Certified bond orders and spin densities of a seven-site cluster with 11 bonds in the Hubbard model

The seven sites have one orbital each, and the 11 bonds are 1–2–…–7, 1–5, 1–7, 2–6, 3–6 and 4–7. The Hamiltonian is H = −t Σ hᵢⱼ + U Σ nᵢ↑nᵢ↓, where hᵢⱼ = Σσ (c†ᵢσ cⱼσ + h.c.) hops along a bond. Here t = 1 and U = 2, so energies are in units of t.

Consider the lowest state of this finite lattice model with nine electrons and total spin S = Sᶻ = 1/2, or the equal mixture if there are several. We bound its expectation values of 12 local operators X, such as h₂₃, Sᶻ₆, n₆↑n₆↓ and S₂·S₃. A bond's order is ⟨hᵢⱼ⟩/2.

Bounds are rounded outwards (lower ones down, upper ones up). Ratios and percentages come from the printed numbers.

The one-electron levels are −3.176, −0.904, −0.618, 0, 0.246, 1.618 and 2.834, so nine free electrons leave an open shell, with one in the orbital at 0.246. Site by site, the frontier orbital is (0.38, 0.27, 0.27, 0.38, −0.18, −0.71, −0.18) at 0.246. A Lanczos vector of spin 1/2 over 735 determinants shows that the lowest doublet has ⟨H⟩ ≤ −3.6750, against −3.4306 for the best determinant found, a correlation energy of 0.2444. So that doublet's ⟨X⟩ lies between the least and greatest values over all moments that obey its ceiling on ⟨H⟩, make ⟨A†B⟩ a positive semidefinite matrix, and have ⟨A†Z⟩ = 0 for Z = Σnᵢ − 9 and the total Sᶻ − 1/2 and S⁺. They are also invariant under the four permutations of the sites that preserve H. A and B run over 1, cᵢσ, nᵢ, nᵢ↑nᵢ↓, cᵢ↑cᵢ↓ and the spins Sᵢ and the families below, together with adjoints, spin-rotated images and i ↔ j.

level | added | moments | ⟨H⟩ ≥ | room under the ceiling | room/correlation energy | seconds for all X
1 | nᵢ↓cᵢ↑ on the 7 sites | 187 | −3.9478 | 0.2728 | 112% | 2.0
2 | Sᶻᵢcⱼ↑ + S⁻ᵢcⱼ↓ on the 11 bonds | 479 | −3.8179 | 0.1429 | 58% | 7.3
3 | Sᶻᵢcₖ↑ + S⁻ᵢcₖ↓ on the 10 pairs i, k two bonds apart; c†ⱼ↓cᵢ↑cᵢ↓ on the 11 bonds; c†c and cc on all 21 pairs (the D, Q and G conditions) | 1705 | −3.6887 | 0.0137 | 5.6% | 150
4 | stationarity conditions, ⟨[H, A†B]⟩ = 0, true of any eigenstate, for A and B of the form cᵢ↑ or nᵢ↓cᵢ↑ | 1719 | −3.6880 | 0.0130 | 5.3% | 140

Each end of each interval on ⟨X⟩ has its own verified certificate.

X | free electrons | level 1 | level 2 | level 3 | level 4 | symmetry-averaged trial state
h₁₂ | 1.037 | [0.57, 1.36] | [0.76, 1.30] | [0.941, 1.089] | [0.996, 1.055] | 1.015
h₁₅ | 0.815 | [0.52, 0.96] | [0.57, 0.93] | [0.777, 0.871] | [0.793, 0.842] | 0.836
h₂₃ | 1.106 | [0.37, 1.50] | [0.62, 1.42] | [0.960, 1.202] | [1.052, 1.115] | 1.091
h₂₆ | 0.796 | [0.23, 1.02] | [0.31, 0.90] | [0.574, 0.750] | [0.621, 0.687] | 0.669
h₅₆ | 0.560 | [0.16, 0.99] | [0.29, 0.92] | [0.439, 0.634] | [0.514, 0.591] | 0.530
h₂₃ − h₅₆ | 0.546 | [−0.27, 1.04] | [−0.04, 0.90] | [0.409, 0.687] | [0.490, 0.583] | 0.561
Sᶻ₅ | 0.016 | [−0.11, 0.32] | [−0.07, 0.28] | [−0.011, 0.064] | [−0.001, 0.060] | 0.003
Sᶻ₆ | 0.253 | [−0.17, 0.42] | [−0.07, 0.39] | [0.229, 0.344] | [0.237, 0.317] | 0.311
n₅↑n₅↓ | 0.627 | [0.10, 0.71] | [0.19, 0.66] | [0.480, 0.599] | [0.489, 0.571] | 0.564
n₆↑n₆↓ | 0.217 | [0.02, 0.69] | [0.07, 0.60] | [0.139, 0.275] | [0.174, 0.263] | 0.183
S₂·S₃ | −0.113 | [−0.60, 0.60] | [−0.33, 0.01] | [−0.198, −0.101] | [−0.169, −0.125] | −0.147
S₅·S₆ | −0.023 | [−0.52, 0.52] | [−0.24, 0.07] | [−0.0567, −0.0103] | [−0.0478, −0.0207] | −0.0295

Level 3 proves that ⟨h₂₃⟩ > ⟨h₅₆⟩. Level 4 proves that the interaction lowers ⟨S₂·S₃⟩. No level proves that the interaction lowers ⟨n₆↑n₆↓⟩, as in the trial state. Subtracting level 4's intervals of h₂₃ and h₅₆ would give [0.461, 0.601], 1.51 times as wide as bounding the difference itself. Stationarity narrows the intervals by 19% for Sᶻ₅ up to 74% for h₂₃.

A worse trial state raises the ceiling. At level 3 the interval for h₅₆ then grows like this:

ceiling raised by | room | interval | width/√room
0 | 0.0137 | [0.439, 0.634] | 1.7
0.01 | 0.0237 | [0.410, 0.667] | 1.7
0.04 | 0.0537 | [0.349, 0.744] | 1.7
0.2 | 0.2137 | [0.171, 0.965] | 1.7

From the first row to the third, the width goes as the room to the power 0.52, near the ½ expected if the least energy at fixed ⟨X⟩ is quadratic in ⟨X⟩.